Exactly solvable pieces for the spin-1/2 Heisenberg model on the triangle-decorated quartz net, J = (1/2, 1)

Spins 1/2 sit on the infinite quartz net with an extra site joined to both ends of every bond. Its 3D cell has nine sites (A1 to A3, B1 to B6), and A2(0,−1,0) is A2 shifted by (0,−1,0) cells. Each cell's 18 bonds form two symmetry classes:
class 1, J₁ = 1/2: A1–A2, A1–A2(0,−1,0), A1–A3, A1–A3(−1,−1,0), A2–A3(0,0,1), A2–A3(−1,0,1) (original bonds, making a connected net)
class 2, J₂ = 1: A1–B1, A1–B2, A1–B3, A1–B4, A2–B2, A2–B4(0,1,0), A2–B5, A2–B6, A3–B1(1,1,0), A3–B3, A3–B5(0,0,−1), A3–B6(1,0,−1) (making a connected net)
H = Σ J Sᵢ·Sⱼ counts each bond once, with ħ = 1. Bound the ground-state energy per site, e.

Decimal bounds are rounded outwards (lower ones down, upper ones up). Gaps and percentages come from the printed numbers.

Let cₖ be the mean of ⟨S·S⟩ over class k. The classes have 2/3 and 4/3 bonds per site, so e = (1/3)c₁ + (4/3)c₂. An operator inequality on a small piece, averaged over its symmetry copies, constrains c₁ and c₂ in any state. Minimizing e under such constraints gives a lower bound. A piece's sites are numbered as listed, and a sum of spins shares its letter with its quantum number.

Single bonds allow −3/4 ≤ c₁, c₂ ≤ 1/4, so e ≥ −5/4, with the optimum c = (−3/4, −3/4).

Stars.
(a) On the four-arm star {A1, B1, B2, B3, B4}, K = S₂+S₃+S₄+S₅ and T = S₁+K give S₁·K = (1/2)T(T+1) − (1/2)K(K+1) − 3/8, with minimum −3/2 at (K, T) = (2, 3/2) (next −1 at (1, 1/2), then 0 at (0, 1/2)). Its four bonds of class 2 give 4c₂ ≥ −3/2, which the last optimum's −3 violates.
(b) On the eight-arm star {A1, A2, A3, B1, B2, B3, B4, A2(0,−1,0), A3(−1,−1,0)}, K = S₂+…+S₉ and T = S₁+K give S₁·K = (1/2)T(T+1) − (1/2)K(K+1) − 3/8, with minimum −5/2 at (K, T) = (4, 7/2) (next −2 at (3, 5/2), then −3/2 at (2, 3/2)). Its bonds 1–2, 1–3, 1–8, 1–9 (class 1) and 1–4, 1–5, 1–6, 1–7 (class 2) give 4c₁ + 4c₂ ≥ −5/2, which the last optimum's −6 violates.
By (a) and (b), e = (1/4)(4c₂) + (1/12)(4c₁ + 4c₂) ≥ −3/8 − 5/24 = −7/12, now at c = (−1/4, −3/8).

Simplices.
(c) On the triangle {A1, A2, B2}, T = S₁+S₂+S₃ gives S₁·S₂ + S₁·S₃ + S₂·S₃ = (1/2)T(T+1) − 9/8, with minimum −3/4 at T = 1/2 (next 3/4 at 3/2). Its bonds 1–2 (class 1) and 1–3, 2–3 (class 2) give c₁ + 2c₂ ≥ −3/4, which the last optimum's −1 violates.
By (a) and (c), e = (1/6)(4c₂) + (1/3)(c₁ + 2c₂) ≥ −1/4 − 1/4 = −1/2, now at c = (0, −3/8).

Pieces with weighted inner bonds.
(d) On the four-triangle windmill {A1, A2, B2, A3, B3, B1, A3(−1,−1,0), B4, A2(0,−1,0)}, K = S₂+S₃, L = S₄+S₅, M = S₆+S₇, N = S₈+S₉, P = K+L+M+N and T = S₁+P give 2S₁·P + S₈·S₉ + S₆·S₇ + S₄·S₅ + S₂·S₃ = T(T+1) − P(P+1) + (1/2)N(N+1) + (1/2)M(M+1) + (1/2)L(L+1) + (1/2)K(K+1) − 15/4, with minimum −4 at (K, L, M, N, P, T) = (0, 0, 0, 1, 1, 1/2), (0, 0, 1, 1, 2, 3/2), (0, 1, 1, 1, 3, 5/2) and (1, 1, 1, 1, 4, 7/2) (next −3), up to swapping like groups of sites. Its four class-1 and eight class-2 bonds, counted with their weights, give 8c₁ + 12c₂ ≥ −4, which the last optimum's −9/2 violates.
By (a) and (d), e = (5/24)(4c₂) + (1/24)(8c₁ + 12c₂) ≥ −5/16 − 1/6 = −23/48, now at c = (1/16, −3/8).

Trial states give upper bounds.
Put B1, B2, B3, B4, B5 and B6 down and A1, A2 and A3 up in every cell. Then 0 of 6 and 12 of 12 bonds are antiparallel, so c = (1/4, −1/4) and e ≤ −1/4 = −0.25.
On each antiparallel bond, with i up and j down, now apply exp(−2iθ SˣᵢSʸⱼ), and write s = sin θ, u = cos θ. These gates commute, and a partner of spin S shortens a site's mean spin by u^(2S). Summing 2S over a site's partners gives m = 4 (A1, A2, A3) and 2 (B1, B2, B3, B4, B5, B6). With g = uᵐ⁻¹, a gated bond's ⟨S·S⟩ is multiplied by gᵢgⱼ + s(gᵢ + gⱼ), and any other's by u^(2S) for each partner that its ends don't share:
  c₁ = (1/4)u⁶
  c₂ = −(1/4)u⁴ − (1/4)su − (1/4)su³
At s = 0.42, c ≈ (0.13967, −0.34335) and e ≤ −0.4112.
Or isolate the two-arm stars {A1, B1, B2}, {A2, B5, B4(0,1,0)} and {A3, B3, B6(1,0,−1)}, repeated in every cell. Rotation-averaged ground states make all other bonds vanish. On {A1, B1, B2}, K = S₂+S₃ and T = S₁+K give S₁·K = (1/2)T(T+1) − (1/2)K(K+1) − 3/8, with minimum −1 at (K, T) = (1, 1/2). So e ≤ (−3 × 1)/9 = −1/3 < −0.3333.

Each row keeps the pieces above it, except in the last column. Gaps run from the exact fractions above to the −0.4112 of the gated state, relative to its magnitude.
pieces added | inequalities kept for these pieces (the strongest for each left side) | e ≥ | gap | e ≥ from these and single bonds
single bonds | 4 | −1.2500 | 204% | −1.2500
stars | 7 | −0.5834 | 42% | −0.5834
simplices | 1 | −0.5000 | 22% | −0.5834
pieces with weighted inner bonds | 14 | −0.4792 | 17% | −0.5358
The last column also rests on:
  2c₁ + 7c₂ ≥ −11/4, from weights 2 (1–2, 1–3, 1–4, 1–5) and 1 (4–5) on the 5-site piece {A1, B1, B3, A2, B2}
  for simplices, e = (1/3)(−c₁) + (2/3)(c₁ + 2c₂) ≥ −1/12 − 1/2 = −7/12
  for pieces with weighted inner bonds, e = (1/21)(−c₁) + (4/21)(2c₁ + 7c₂) ≥ −1/84 − 11/21 = −15/28
Of the inequalities kept in all rows together, 17 aren't printed above, as no bound in the table needs them.

So −0.4792 ≤ e ≤ −0.4112. The gated state leaves slack 0.1266 in (a) and 0.9972 in (d). Multiplied by 5/24 and 1/24, that is 39% and 61% of the gap of 0.0680. With e ≤ −0.4112, single bonds and the lettered inequalities force c₁ ≥ −0.060; −0.375 ≤ c₂ ≤ −0.293. Separable pairs have c₂ ≥ −1/4, so there are entangled bonds in class 2.

Varying J₁ alone also uses:
  4c₁ ≥ −3/2, from equal weights on the four-arm star {A1, A2, A3, A2(0,−1,0), A3(−1,−1,0)}
The bound is then a broken line:
J₁ | optimal c | e ≥
0 to 4/3 | (1/16, −3/8) | −1/2 + (1/24)J₁
4/3 to 2 | (−3/8, −1/12) | −1/9 − (1/4)J₁